Certified bond orders and spin densities of the dication of acepentalene in the Hubbard model

The neutral parent is C₁₀H₆, with the SMILES C1=CC2=C3C1=CC=C3C=C2. Its 10 carbons, numbered in that order, have one π orbital each, and the 12 bonds are 1–2–…–10, 1–5, 3–10 and 4–8. The Hamiltonian is H = −t Σ hᵢⱼ + U Σ nᵢ↑nᵢ↓, where hᵢⱼ = Σσ (c†ᵢσ cⱼσ + h.c.) hops along a bond. Here t = 1 and U = 4, so energies are in units of t.

Consider the lowest state of this finite lattice model with eight π electrons and total spin S = Sᶻ = 1, or the equal mixture if there are several. We bound its expectation values of 11 local operators X, such as h₁₂, Sᶻ₄, n₄↑n₄↓ and S₁·S₂. A bond's order is ⟨hᵢⱼ⟩/2.

Bounds are rounded outwards (lower ones down, upper ones up, after a tiny safety margin that can shift even round values). Ratios and percentages come from the printed numbers.

The Hückel levels are −2.514, −1.532 (twice), −0.572, −0.347 (twice), 1, 1.879 (twice) and 2.086, so eight free electrons close a shell below a gap of 0.225. A Lanczos vector of spin 1 over 30,240 determinants shows that the lowest triplet has ⟨H⟩ ≤ −8.0594, against −6.7986 for the best determinant found, a correlation energy of 1.2608. So that triplet's ⟨X⟩ lies between the least and greatest values over all moments that obey its ceiling on ⟨H⟩, make ⟨A†B⟩ a positive semidefinite matrix, and have ⟨A†Z⟩ = 0 for Z = Σnᵢ − 8 and the total Sᶻ − 1 and S⁺. They are also invariant under the six permutations of the atoms that preserve H. A and B run over 1, cᵢσ, nᵢ, nᵢ↑nᵢ↓, cᵢ↑cᵢ↓ and the spins Sᵢ and the families below, together with adjoints, spin-rotated images and i ↔ j.

level | added | moments | ⟨H⟩ ≥ | room under the ceiling | room/correlation energy | seconds for all X
1 | nᵢ↓cᵢ↑ on the 10 atoms | 179 | −9.4863 | 1.4269 | 113% | 2.4
2 | Sᶻᵢcⱼ↑ + S⁻ᵢcⱼ↓ on the 12 bonds | 409 | −8.7033 | 0.6439 | 51% | 8.6
3 | Sᶻᵢcₖ↑ + S⁻ᵢcₖ↓ on the 18 pairs i, k two bonds apart; nᵢcⱼ↑ on the 12 bonds; c†ᵢσ cⱼσ′ and cᵢσ cⱼσ′ on the 12 bonds | 1870 | −8.5243 | 0.4649 | 37% | 200
4 | stationarity conditions, ⟨[H, A†B]⟩ = 0, true of any eigenstate, for A and B of the form cᵢ↑ or nᵢ↓cᵢ↑ | 1904 | −8.5184 | 0.4590 | 36% | 220

Each end of each interval on ⟨X⟩ has its own verified certificate.

X | level 1 | level 2 | level 3 | level 4 | symmetry-averaged trial state
h₁₂ | [0.21, 1.61] | [0.40, 1.45] | [0.501, 1.370] | [0.573, 1.253] | 0.985
h₁₅ | [0.35, 1.26] | [0.55, 1.19] | [0.619, 1.145] | [0.665, 1.085] | 0.906
h₃₄ | [−0.03, 1.16] | [0.22, 1.11] | [0.295, 1.059] | [0.411, 0.992] | 0.698
h₁₂ − h₃₄ | [−0.70, 1.25] | [−0.49, 0.96] | [−0.383, 0.854] | [−0.253, 0.687] | 0.287
Sᶻ₁ | [−0.07, 0.30] | [−0.04, 0.25] | [−0.013, 0.222] | [0.004, 0.204] | 0.097
Sᶻ₃ | [−0.28, 0.40] | [−0.23, 0.31] | [−0.161, 0.274] | [−0.127, 0.235] | 0.046
Sᶻ₄ | [−0.31, 0.51] | [−0.29, 0.49] | [−0.197, 0.464] | [−0.192, 0.413] | 0.277
n₃↑n₃↓ | [−0.01, 0.24] | [0.002, 0.182] | [0.007, 0.163] | [0.027, 0.116] | 0.074
n₄↑n₄↓ | [−0.01, 0.48] | [−0.01, 0.31] | [−0.001, 0.259] | [0.004, 0.180] | 0.054
S₁·S₂ | [−0.65, 0.65] | [−0.50, 0.11] | [−0.437, 0.060] | [−0.402, 0.048] | −0.193
S₃·S₄ | [−0.70, 0.69] | [−0.43, 0.14] | [−0.310, 0.102] | [−0.296, 0.088] | −0.076

No level proves that bond 1–2 has a higher order than 3–4, as in the trial state. Subtracting level 4's intervals of h₁₂ and h₃₄ would give [−0.419, 0.842], 1.34 times as wide as bounding the difference itself. Stationarity narrows the intervals by 7% for S₃·S₄ up to 43% for n₃↑n₃↓.

A worse trial state raises the ceiling. At level 3 the interval for h₃₄ then grows like this:

ceiling raised by | room | interval | width/√room
0 | 0.4649 | [0.295, 1.059] | 1.1
0.5 | 0.9649 | [0.080, 1.133] | 1.1
1 | 1.4649 | [−0.086, 1.154] | 1.0
7 | 7.4649 | [−1.114, 1.155] | 0.83

From the first row to the third, the width goes as the room to the power 0.42.